Two-mode Rabi model with a Kerr term: can a converged truncation be trusted?

A doublet (σz = ±1, σ₊ = σ₋† = |↑⟩⟨↓|) couples to untruncated oscillators a and b. In units of a's quantum,
H = a†a + b†b + 10σz + 0.001a†²a² + 1.1(ab + a†b†)(σ₊ + σ₋).
Among the states that H connects to |0,2,↓⟩ (no quanta in a, two in b), the lowest level seems to settle when a few are kept. Is that plateau the sector's ground energy?

Bounds are rounded outwards (lower ones down, upper ones up). Gaps and percentages come from the printed numbers.

abσ₊ annihilates |0,2,↓⟩, and a†b†σ₊ and a†b†σ₋ alternately generate |0,2,↓⟩, |1,3,↑⟩, |2,4,↓⟩, |3,5,↑⟩, |4,6,↓⟩, …. In this chain d(n) = ⟨n|H|n⟩ and β(n) = ⟨n−1|H|n⟩², counting sites from 0.
|2j,2j+2,↓⟩: d(2j) = 2j + (2j+2) − 10 + 0.001(2j)(2j−1) = 0.004j² + 3.998j − 8, β(2j) = 1.21(2j+2)(2j).
|2j+1,2j+3,↑⟩: d(2j+1) = (2j+1) + (2j+3) + 10 + 0.001(2j+1)(2j) = 0.004j² + 4.002j + 14, β(2j+1) = 1.21(2j+3)(2j+1).
Thus d = −8, 14, −3.998, 18.006, 0.012, 22.02, 4.03, 26.042, … and β = 0, 3.63, 9.68, 18.15, 29.04, 42.35, 58.08, 76.23, ….

Cut after sites 1, 2, 3, 4, 6 and 8, the chain gives the upper bounds −8.163780, −8.182692, −8.186939, −8.187780, −8.188050 and −8.188070.

Further along, a flat wave of alternating sign has about this energy:
n | (d(n) + d(n+1))/2 | β(n+1) | β(n+2) | mean d minus both √β
2 | 7.004 | 18.15 | 29.04 | −2.65
4 | 11.016 | 42.35 | 58.08 | −3.11
10 | 23.1 | 173.03 | 203.28 | −4.31
20 | 43.4 | 584.43 | 638.88 | −6.05
40 | 84.6 | 2133.23 | 2236.08 | −8.87
100 | 213 | 12587.63 | 12835.68 | −12.5
200 | 443 | 49371.63 | 49861.68 | −2.49
400 | 963 | 195539.63 | 196513.68 | 77.5

For any weight q > 0, a link can lower the energy by at most qψ(n)² + (β/q)ψ(n−1)², by a completed square. So H ≥ diag R, with R(n) = d(n) − q(n) − β(n+1)/q(n+1) and q(0) = 0. The weights q(2j) = 2j+2 and q(2j+1) = 1.1(2j+3) give, for n ≥ 1,
R(2j) = 0.004j² + 3.998j − 8 − (2j+2) − 1.1(2j+1) = 0.004j² − 0.202j − 11.1,
R(2j+1) = 0.004j² + 4.002j + 14 − 1.1(2j+3) − 1.21(2j+2) = 0.004j² − 0.618j + 8.28.
So the lowest energy is E ≥ R(155) = −15.59.

Now keep up to 201 sites exact. For the tail, q(2j) = 1.1(2j+2) and q(2j+1) = 1.1(2j+3) give, for n ≥ 1,
R(2j) = 0.004j² + 3.998j − 8 − 1.1(2j+2) − 1.1(2j+1) = 0.004j² − 0.402j − 11.3,
R(2j+1) = 0.004j² + 4.002j + 14 − 1.1(2j+3) − 1.1(2j+2) = 0.004j² − 0.398j + 8.5.
Positive Schur pivots on those sites prove each lower bound. With S = d(0) − E ≈ 3.29:
last site kept | lower (pivots) | upper (chain cut there) | gap/S | time
25 | −21.4 (tail) | −8.1 | 4.0 | 9 ms
48 | −21.4 (tail) | −8.1 | 4.0 | 7 ms
81 | −21.4 (tail) | −9.8 | 3.5 | 9 ms
117 | −21.10 (tail) | −11.14 | 3.0 | 10 ms
157 | −18.10 (tail) | −11.28 | 2.1 | 20 ms
200 | −11.2861026839 | −11.2861026837 | 6.1e-11 | 20 ms
(tail): set by the least R further out.

So the plateau is misleading: E lies at least 3.09 below −8.188070. The last trial state peaks on site 98, |98,100,↓⟩, with ⟨a†a⟩ ≈ 98.5, ⟨b†b⟩ ≈ 101 and ⟨σz⟩ ≈ −0.046, where the chain cut after site 8 has ⟨a†a⟩ ≈ 0.0280, ⟨b†b⟩ ≈ 2.03 and ⟨σz⟩ ≈ −0.980 (uncertified). The first bound is short by 131% of S.